He₂³⁺ at a bond length of 0.8 in a magnetic field of 20: a lower bound from the local energy, built term by term

An electron moves around two fixed nuclei on the z axis: A, of charge 2, at z = −0.4, and B, of charge 2, at z = 0.4. Its distances are a from A, b from B and ρ from the axis. A magnetic field of strength 20 is parallel to z. In the symmetric gauge, and with spin left out, it adds 20²/8 times the squared distance from the axis. E is the lowest level with angular momentum 0 about the z axis. In atomic units, without the constant Coulomb energy between A and B,
  H = −∇²/2 + V, with V = −2/a − 2/b + 50ρ².
A large variational calculation gives E ≈ 0.93572 (computed), and the continuum starts at 10. The task is to prove a lower bound without a basis set.

Use the prolate spheroidal coordinates λ = 5(a + b)/4 and μ = 5(a − b)/4, and let p = λ² − μ², so that λ ≥ 1, −1 ≤ μ ≤ 1 and V = 8(1 − μ²)(λ² − 1) − 10λ/p. The lowest state is unique and has no nodes, so it is a function of λ and μ that is even in μ. With Δ = ∇²,
  |∇λ|² = 25(λ² − 1)/(4p), |∇μ|² = 25(1 − μ²)/(4p), ∇λ·∇μ = 0, Δλ = 25λ/(2p), Δμ = −25μ/(2p).

The local energy of φ = exp(−S) is
  W = Hφ/φ = V + ΔS/2 − |∇S|²/2.
For any state ψ of this form, integration by parts gives ⟨ψ|H − W|ψ⟩ = ∫|∇ψ − ψ∇φ/φ|²/2 ≥ 0, so E ≥ inf W (Barta's inequality). Here S must be finite inside the region. It may have cusps, but no kink across a surface, which would add a delta function to W. W is concave in the coefficients of S, so optimizing them is a convex problem with one constraint for each configuration, and only a few constraints are active. Adding a multiple of f to S changes W at the rate Δf/2 − ∇S·∇f. It can raise the best bound by at most its coefficient times the sum of these rates, weighted by the active constraints' Lagrange multipliers. Limits are for ε → 0⁺. Where W diverges, the constraint is that its leading coefficient is not negative, and the rates are those of that coefficient. The rates use the printed coefficients. Multipliers and optimized values are only computed. The multipliers add up to 1, apart from those where W diverges, and negligible ones are left out. “Proved” means that W ≥ the bound, with its denominators cleared, was verified rigorously for all configurations by Bernstein subdivision. Proved bounds are rounded down, and the gaps and their percentages come from the bounds and E as printed.

Start with S = αλ, for which
  W = −25α²(λ² − 1)/(8p) + 8(1 − μ²)(λ² − 1) + 5(5α − 8)λ/(4p).
With α = 1.6, E ≥ −8 is proved, which leaves a gap of 8.9 to the computed E.
At the optimum, the active constraints are:
  (1) λ = 2, μ = 1 (on the axis, 0.40 from B): W = −25α²/8 + 25α/6 − 20/3, multiplier 1
  (2) λ = 1 + ε, μ = 1 (at B): εW → 25α/8 − 5, multiplier 1.9

Each new term comes from a scan of simple ones, with constants sized from the variational wave function. Every candidate in turn is added, with all the coefficients roughly optimized, and one is picked by how much of the gap it closes, with a penalty for a long Δf. The other candidates shown are sampled afterwards, favouring those that gain, but leaving out any that beat it or nearly tie. Pairs of the candidates shown are tried too, though some may be skipped. A pair is kept only if it looks clearly better than those tried that include the term picked and have no tiny coefficient. The search also tries dropping a term that it added earlier, or changing any constant in it. These tries are reported only when they are adopted.

Round 1. About 50 candidates are tried for a term βf, including these:
  f = (1 − μ²)(λ² − 1)/(5 + λ)², Δf = (100(λ² − μ²)/(5 + λ)² + 300(λ − λ³ − λμ² + λ³μ²)/(5 + λ)³ + 150(1 − 2λ² − μ² + λ⁴ + 2λ²μ² − λ⁴μ²)/(5 + λ)⁴)/(4p).
  f = λ²(1 − μ²), Δf = −25(1 − 2λ² − μ²)/(2p).
  f = (1 − μ²)(λ² − 1)/λ, Δf = 25(1/λ³ + 1/λ − μ²/λ³ − 3μ²/λ + 2λμ²)/(2p).
  f = ln(3 − μ²), Δf = (50(3μ² − 1)/(3 − μ²) + 100(μ⁴ − μ²)/(3 − μ²)²)/(4p).
  f = 1/(4 + μ) + 1/(4 − μ), Δf = (50μ/(4 + μ)² + 50(1 − μ²)/(4 + μ)³ − 50μ/(4 − μ)² + 50(1 − μ²)/(4 − μ)³)/(4p).
With all the coefficients optimized again:
  f | rates at (1), (2) | weighted sum | best β | bound
  (1 − μ²)(λ² − 1)/(5 + λ)² | 0.26, 0 | 0.26 | no gain (meaning under about 1% of what is left to gain)
  λ²(1 − μ²) | 17, 6.3 | 29 | 0.40 | −0.5
  (1 − μ²)(λ² − 1)/λ | 6.3, 0 | 6.3 | no gain
  ln(3 − μ²) | 2.1, 3.1 | 8.0 | 0.75 | −4.7
  1/(4 + μ) + 1/(4 − μ) | −0.15, −0.22 | −0.57 | −9.5 | −4.7
Keep λ²(1 − μ²), so that S = αλ + βλ²(1 − μ²).
With β = 0.4 and α = 1.2, E ≥ −0.49 is proved, which leaves a gap of 1.4.
At the optimum, the active constraint is:
  (1) λ = 1.32, μ = 0.7 (0.25 from B): multiplier 1

Round 2. About 50 candidates are tried for a term γf, including these:
  f = μ⁶, Δf = 75(5μ⁴ − 7μ⁶)/(2p).
  f = μ⁴/λ, Δf = 25(6μ²/λ − μ⁴/λ³ − 10μ⁴/λ)/(2p).
  f = μ⁴, Δf = 25(3μ² − 5μ⁴)/p.
  f = 1/(2 + μ) + 1/(2 − μ), Δf = −50(4 − 9μ² − μ⁴)/((λ² − μ²)(μ² − 4)³).
With all the coefficients optimized again:
  f | rate at (1) | best γ | bound
  μ⁶ | 8.1 | 0.072 | −0.08
  μ⁴/λ | 5.0 | 0.093 | −0.04
  μ⁴ | 6.1 | 0.13 | 0.14
  1/(2 + μ) + 1/(2 − μ) | 0.83 | 0.57 | −0.03
Keep μ⁴, so that S = αλ + βλ²(1 − μ²) + γμ⁴.
With γ = 0.13, β = 0.46 and α = 1.22, E ≥ 0.12 is proved, which leaves a gap of 0.82.
At the optimum, the active constraints are:
  (1) λ = 1.17, μ = 0 (in the midplane): multiplier 0.57
  (2) λ = 1.48, μ = 0.77 (0.28 from B): multiplier 0.39
  (3) λ = 1.3, μ = 1 (on the axis, 0.12 from B): multiplier 0.04
Constraint (1) lies on μ = 0, where
  W = 25β(λ² − 1)/(4λ²) + 5(5α − 8)/(4λ) + 8(λ² − 1) + 25β/4 − 25(α + 2βλ)²(λ² − 1)/(8λ²).

Round 3. About 50 candidates are tried for a term δf, including these:
  f = μ⁶.
  f = (1 − μ²)(λ² − 1)/(1 + λ²), Δf = (100(λ² − μ²)/(1 + λ²) − 50(1 − 8λ² − μ² + 7λ⁴ + 8λ²μ² − 7λ⁴μ²)/(1 + λ²)² + 200(λ² − 2λ⁴ − λ²μ² + λ⁶ + 2λ⁴μ² − λ⁶μ²)/(1 + λ²)³)/(4p).
  f = λ(1 − μ²)(λ² − 1)/(5 + λ), Δf = (−50(3λ − 5λ³ − λμ² + 3λ³μ²)/(5 + λ) − 50(1 − 5λ² − μ² + 4λ⁴ + 5λ²μ² − 4λ⁴μ²)/(5 + λ)² + 50(λ − 2λ³ − λμ² + λ⁵ + 2λ³μ² − λ⁵μ²)/(5 + λ)³)/(4p).
  f = ln(3 − μ²).
  f = ln(5 + λ²), Δf = (50(3λ² − 1)/(5 + λ²) + 100(λ² − λ⁴)/(5 + λ²)²)/(4p).
With all the coefficients optimized again:
  f | rates at (1), (2), (3) | weighted sum | best δ | bound
  μ⁶ | 0, 6.9, −54 | 0.53 | no gain
  (1 − μ²)(λ² − 1)/(1 + λ²) | −0.27, −1.3, 4.6 | −0.48 | −0.10 | 0.17
  λ(1 − μ²)(λ² − 1)/(5 + λ) | 1.2, 0.19, 2.6 | 0.86 | 0.39 | 0.31
  ln(3 − μ²) | −1.5, −0.40, 9.1 | −0.65 | −0.058 | 0.16
  ln(5 + λ²) | 0.69, −0.77, 2.1 | 0.18 | 0.91 | 0.22
Keep λ(1 − μ²)(λ² − 1)/(5 + λ), so that S = αλ + βλ²(1 − μ²) + γμ⁴ + δλ(1 − μ²)(λ² − 1)/(5 + λ).
With δ = 0.4, γ = 0.08, β = 0.4 and α = 1.12, E ≥ 0.3 is proved, which leaves a gap of 0.64.
At the optimum, the active constraints are:
  (1) λ = 1.39, μ = 0.7 (0.28 from B): multiplier 1
  (2) λ = 1 + ε, μ = 1 (at B): εW → 25α/8 + 25β/4 − 25γ/2 − 5, multiplier 0.45
  (3) λ = 1/ε + 1, μ = 0 (far away, in the midplane): ε²W → −25β²/2 − 25βδ − 25δ²/2 + 8, multiplier 0.016

Round 4. About 50 candidates are tried for a term ηf, including these:
  f = λ², Δf = 25(3λ² − 1)/(2p). It makes ε²W → −25η²/2 at λ = 1/ε + 1, μ = 1, so η = 0.
  f = ln(1 + λ²), Δf = (50(3λ² − 1)/(1 + λ²) + 100(λ² − λ⁴)/(1 + λ²)²)/(4p).
  f = ln(2 + λ), Δf = (50λ/(2 + λ) − 25(λ² − 1)/(2 + λ)²)/(4p).
  f = 1/(1.3 + μ) + 1/(1.3 − μ), Δf = (50μ/(1.3 + μ)² + 50(1 − μ²)/(1.3 + μ)³ − 50μ/(1.3 − μ)² + 50(1 − μ²)/(1.3 − μ)³)/(4p).
  f = λμ⁴, Δf = 75λ(2μ² − 3μ⁴)/(2p).
  f = ln(λ² + μ²), Δf = 25(2 + λ² + μ²)/(2(λ² + μ²)²).
  f = 1/λ², Δf = 25(1/λ² − 3/λ⁴)/(2p).
With all the coefficients optimized again:
  f | rates at (1), (2), (3) | weighted sum | best η | bound
  ln(1 + λ²) | −1.75, 3.13, 0 | −0.34 | −0.54 | 0.49
  ln(2 + λ) | −0.584, 1.04, 0 | −0.12 | −1.5 | 0.41
  1/(1.3 + μ) + 1/(1.3 − μ) | 8.9, −34, 0 | −6.4 | −0.027 | 0.40
  λμ⁴ | 7.5, −9.4, 0 | 3.3 | 0.084 | 0.44
  ln(λ² + μ²) | −2.4, 0, 0 | −2.4 | −0.017 | 0.33
  1/λ² | 4.3, −6.3, 0 | 1.5 | 0.023 | 0.33
Keep ln(1 + λ²), so that S = αλ + βλ²(1 − μ²) + γμ⁴ + δλ(1 − μ²)(λ² − 1)/(5 + λ) + η ln(1 + λ²).
With η = −0.54, δ = 0.4, γ = 0.084, β = 0.4 and α = 1.683, E ≥ 0.47 is proved, which leaves a gap of 0.47.

In all, S = 1.683λ + 0.4λ²(1 − μ²) + 0.084μ⁴ + 0.4λ(1 − μ²)(λ² − 1)/(5 + λ) − 0.54 ln(1 + λ²)
gives E ≥ 0.47. The gap is 5.2% of the first one, and 5.1% of the binding energy. Optimized, all the terms give 0.49, and leaving out one that was added earlier would give:
  without λ²(1 − μ²): −2.3
  without μ⁴: 0.09
  without λ(1 − μ²)(λ² − 1)/(5 + λ): 0.16